Jaynes–Cummings–Hubbard model on the rock-salt lattice at filling 2

Each site of the infinite rock-salt lattice (simple cubic, with A and B sites alternating) holds any number of photons a, and one two-level atom with lowering operator σ, so that n = a†a + σ†σ counts excitations. An A site (1/2 of all) has 6 neighbours, and a B site has 6 neighbours.
H = −Σ_⟨ij⟩ K_ij + Σ u_i, with K_ij = a_i†a_j + h.c. and u = 50σ†σ − 100(a†σ + σ†a), to which B sites add 5n.
Bound e, the lowest energy per site at mean density ⟨n⟩ = 2.

Bounds and percentage ranges are rounded outwards (lower ends down, upper ends up), and the tail's coefficients down. Gaps and other percentages come from the printed numbers.

Anderson's bound writes H as a sum of overlapping cluster Hamiltonians h, each at least its lowest level. A chemical potential handles the density: replacing u by v = u + 40n shifts e by 80. Each h conserves N = Σ n, so small N can be diagonalized (levels at or near the minimum are rounded down, to certified floors). For the tail of large N, h is bounded by a sum of one-site floors, since ±K_ij ≤ n_i + n_j, and a tangent to the lower polariton, 25 − √(625 + 10000n), gives u ≥ −26645/332 − (2000/83)n before the shift on B.
A bond, from A to B, has h = −K₁₂ + (1/6)v₁ + (1/6)v₂. For N = 0…8 the lowest levels are 0, −6.684, −12.162, −13.328, −13.5221, −13.001, −11.962, −10.527, −8.778. For whole n the floor is (137/83)n − 13.377 ≥ 1.6n − 13.377 on A and 2.4839n − 13.377 ≥ 1.6n − 13.377 on B, so h ≥ 1.6N − 26.754, which is at least −12.354 from N = 9 on. So e ≥ −80 + 3 × (−13.5221) ≥ −120.567.

Trial states bound e from above. The best Gutzwiller product of one-site states that was found has probabilities P(0), P(1), … ≈ 0.002, 0.176, 0.502, 0.263, 0.052, 0.005, <0.001, … with |⟨a⟩| = 1.22 and |⟨σ⟩| = 0.41 on A, and 0.006, 0.365, 0.474, 0.137, 0.017, 0.001, <0.001, … with |⟨a⟩| = 1.07 and |⟨σ⟩| = 0.39 on B. From its unrounded amplitudes, on-site energy −111.212 and hopping −7.831 give e ≤ −119.043. Products of clusters of 2 sites, holding 1/6 of the bonds, give −119.059. Those of 3 sites, holding 2/9 of the bonds, give −119.064.

In the table, a cluster's bonds first have equal weights within a class, each with its share of its ends. Then each u, n and bond gets its own weight. The chemical potential is optimized for every entry. Sectors up to the listed N are certified one by one, on symmetric states, which hold the lowest level by Perron–Frobenius. Gaps from the reweighted bounds to −119.064 are relative to T = 7.84, the size of the hopping energy in the cluster product.
clusters | sites | N ≤ | states in the largest sector | e ≥ (equal) | e ≥ (reweighted) | gap | seconds
bonds | 2 | 18 | 72 | −120.567 | −120.567 | 19% | 0.1
pairs of adjacent bonds | 3, 3 | 22 | 991 | −120.011 | −119.940 | 11% | 4
4-rings | 4 | 18 | 4246 | −119.786 | −119.786 | 9.2% | 0.7

At the optimum the 4-site cluster has N = 8. Thus −119.786 ≤ e ≤ −119.064, and the Gutzwiller bound is too high by 0.26% to 9.5% of T.

With the hopping scaled by s, using reweighted 4-rings:
s | e ≥ | Gutzwiller e ≤
1/4 | −114.309 | −113.943
1/2 | −115.900 | −115.379
3/4 | −117.779 | −117.137
5/4 | −121.871 | −121.040
3/2 | −124.012 | −123.102
2 | −128.409 | −127.364
As e is concave in s, the true hopping energy at s = 1 is at least (−128.409 + 119.064)/1 = −9.345 and at most (−119.064 + 114.309)/0.75 = −6.34.